Spin-3/2 Ising model on the flattened diamond lattice, with J₁, J₂ and D

The infinite flattened diamond lattice has sites (0,0,0), (1,1,1), repeated with periods (0,0,4), (2,0,2) and (0,2,2), with metric R² = 7x² + 7y² + z². Each site has a doubled spin S = ±1 or ±3, and H = Σ J SᵢSⱼ + Σ D Sᵢ², counting each pair once, with couplings labelled by symmetry class.

class | R² | example | pairs per site
1 | 15 | (0,0,0) to (1,1,1) | 2
2 | 16 | (0,0,0) to (0,0,4) | 1

Bound the ground-state energy per site, E₀, for (J₁, J₂, D) = (−6, 3, 4), (3, 3, 4) and (−5, 4, 6).

With spatial averages Q = ⟨S²⟩ and C = ⟨SᵢSⱼ⟩, the energy per site is E = 2J₁C₁ + J₂C₂ + DQ. An inequality that holds in every state of a small cluster can be averaged over all the cluster's symmetry images. That makes it a linear constraint on these moments in any configuration, periodic or not. Below, a, b, c, … are the values on a cluster's sites, in order, and brackets give the classes of their pairs. Each step adds a constraint that the last optimum violates, and minimizes E again. The steps were picked from a wider search, with the final certificate known.

For (−6, 3, 4), E = 4Q − 12C₁ + 3C₂. Term by term, E ≥ −131 at the moments (Q, C₁, C₂) = (1, 9, −9).
On the pair a (0,0,0), b (1,1,1) [in class 1], ⟨(b−a)²⟩ = 2Q − 2C₁, so L₁ = Q − C₁ ≥ 0. It was −8 at the last optimum; now linear programming gives E ≥ −99 at (9, 9, −9).
On the tetrahedron a (0,0,0), b (1,1,1), c (2,0,2), d (0,0,4) [ab, bc in class 1; ad in 2; ac, cd in a further class 4, with R² = 32], 3a² + 9b² + 3c² − 12ab + 4ac + 4ad − 12bc − 4cd ≥ −45 in all 4⁴ states, so L₂ = 45 + 15Q − 24C₁ + 4C₂ ≥ 0. It was −72; now E ≥ −63 at (9, 6, −9).
On a (0,0,0), b (1,1,1), c (2,0,2), d (1,−1,3), e (0,0,4), add these lines, whose means follow the arrows:
  −(ab + bc + cd + de) → −4C₁
  ae → C₂
Over 4⁵ states the least sum is −27, so L₃ = 27 − 4C₁ + C₂ ≥ 0. It was −6; now E ≥ −273/5 at (33/5, 9/2, −9).
On (0,0,0), (0,0,4) [in class 2], ⟨(a+b)²⟩ = 2Q + 2C₂, so L₄ = Q + C₂ ≥ 0. It was −12/5; now E ≥ −909/17 at (117/17, 171/34, −117/17).
On the sites of L₂, 9a² + 9b² + 3c² + 6d² − 12ab + 4ac + 12ad − 12bc − 4cd ≥ −9 in all 4⁴ states, so L₅ = 3 + 9Q − 8C₁ + 4C₂ ≥ 0. It was −48/17; now E ≥ −53 at (7, 21/4, −6).
On the sites of L₃, add:
  a² + b² + c² + d² + e² → 5Q
  −2(ab + bc + cd + de) → −8C₁
  2ae → 2C₂
Over 4⁵ states the least sum is −17, so L₆ = 17 + 5Q − 8C₁ + 2C₂ ≥ 0. It was −2; now E ≥ −257/5 at (37/5, 6, −3).
The certificate is E + 257/5 = (7/5)L₃ + (4/5)L₆, in which no term is negative. From above, a search of periodic cells suggests S = −1 where z ≡ 0, 5 mod 10; S = −3 for 6, 7, 8, 9; otherwise S = +3 (10-site cell). Per cell SᵢSⱼ sums to 108 over 20 and −54 over 10 pairs, and the moments are (37/5, 27/5, −27/5), so E₀ = −257/5.
Relative to the ordering energy (a uniformly random configuration’s energy minus this one’s), 20 + 257/5 = 357/5, the gap went 111%, 67%, 16%, 4.5%, 2.9%, 2.2%, 0, and dropping one constraint reopens it to 7.8% (L₃) or 2.2% (L₆). In this structure (0,0,0) and (1,1,5) and their periodic copies can each change at no cost, and no two share a term, so the residual entropy is at least (1/5) ln 2 per site.

For (3, 3, 4), E = 4Q + 6C₁ + 3C₂. With L₁ to L₆, E ≥ −53 at (1, −9, −1).
On the sites of L₁, ⟨(a+b)²⟩ = 2Q + 2C₁, so L₇ = Q + C₁ ≥ 0. It was −8; now E ≥ −45 at (9, −9, −9).
On the sites of L₂, 9a² + 9b² + 3c² + 6d² + 12ab + 4ac + 12ad + 12bc − 4cd ≥ −9 in all 4⁴ states, so L₈ = 3 + 9Q + 8C₁ + 4C₂ ≥ 0. It was −24; now E ≥ −27 at (9, −9, −3).
On the sites of L₃, add:
  a² + b² + c² + d² + e² → 5Q
  2(ab + bc + cd + de) → 8C₁
  2ae → 2C₂
Over 4⁵ states the least sum is −17, so L₉ = 17 + 5Q + 8C₁ + 2C₂ ≥ 0. It was −16; now E ≥ −24 at (9, −11/2, −9).
On the sites of L₃, add:
  3(a² + e²) → 6Q
  2(ab + bc + cd + de) → 8C₁
  6ae → 6C₂
Over 4⁵ states the least sum is −36, so L₁₀ = 18 + 3Q + 4C₁ + 3C₂ ≥ 0. It was −4; now E ≥ −21 at (9, −6, −7).
On a cluster of 5 sites, optimized weights (not listed), checked on all 4⁵ states, give L₁₁ = 93 + 11Q + 24C₁ + 8C₂ ≥ 0. It was −8; now E ≥ −187/9 at (65/9, −5, −59/9).
The certificate is E + 187/9 = (11/36)L₉ + (13/18)L₁₀ + (1/36)L₁₁. Take S = −1 where z ≡ 0, 4 mod 18; S = +1 for 9, 13; S = −3 for 2, 5, 7, 10, 12, 15, 17; otherwise S = +3 (18-site cell). Per cell SᵢSⱼ sums to −180 over 36 and −118 over 18 pairs, which matches the optimum, so E₀ = −187/9.
Relative to the ordering energy, 20 + 187/9 = 367/9, the gap went 79%, 59%, 15%, 7.9%, 0.54%, 0, and dropping one constraint reopens it to 0.54% (L₉), 1.8% (L₁₀) or 0.54% (L₁₁). As Q = 65/9 + (5/9)L₉ + (2/9)L₁₀ − (2/9)L₁₁, any configuration within ε of E₀ has 65/9 − 8ε ≤ Q ≤ 65/9 + (20/11)ε.

For (−5, 4, 6), E = 6Q − 10C₁ + 4C₂. With L₁ to L₁₁, E ≥ −171/5 at (37/5, 49/10, −37/5).
On the sites of L₃, add:
  3(a² + e²) → 6Q
  −2(ab + bc + cd + de) → −8C₁
  6ae → 6C₂
Over 4⁵ states the least sum is −36, so L₁₂ = 18 + 3Q − 4C₁ + 3C₂ ≥ 0. It was −8/5; now E ≥ −33 at (37/5, 51/10, −33/5).
On a cluster of 5 sites, optimized weights (not listed), checked on all 4⁵ states, give L₁₃ = 93 + 11Q − 24C₁ + 8C₂ ≥ 0. It was −4/5; now E ≥ −296/9 at (65/9, 5, −59/9).
The certificate is E + 296/9 = (19/36)L₆ + (11/18)L₁₂ + (5/36)L₁₃. Take S = −1 where z ≡ 0, 4 mod 9; S = −3 for 1, 2, 3; otherwise S = +3 (18-site cell). Per cell SᵢSⱼ sums to 180 over 36 and −118 over 18 pairs, which matches the optimum, so E₀ = −296/9.
Relative to the ordering energy, 30 + 296/9 = 566/9, the gap went 2.1%, 0.18%, 0, and dropping one constraint reopens it to 0.61% (L₆), 0.97% (L₁₂) or 0.18% (L₁₃). For general couplings the multipliers are (9J₁ − 14J₂ + 20D)/36 on L₆, (9J₁ + 8J₂ + 4D)/18 on L₁₂ and (2J₂ − 9J₁ − 8D)/36 on L₁₃. Varying J₂ alone, the proof holds for 21/8 ≤ J₂ ≤ 75/14.

The searches whose results were kept took 0.7 s.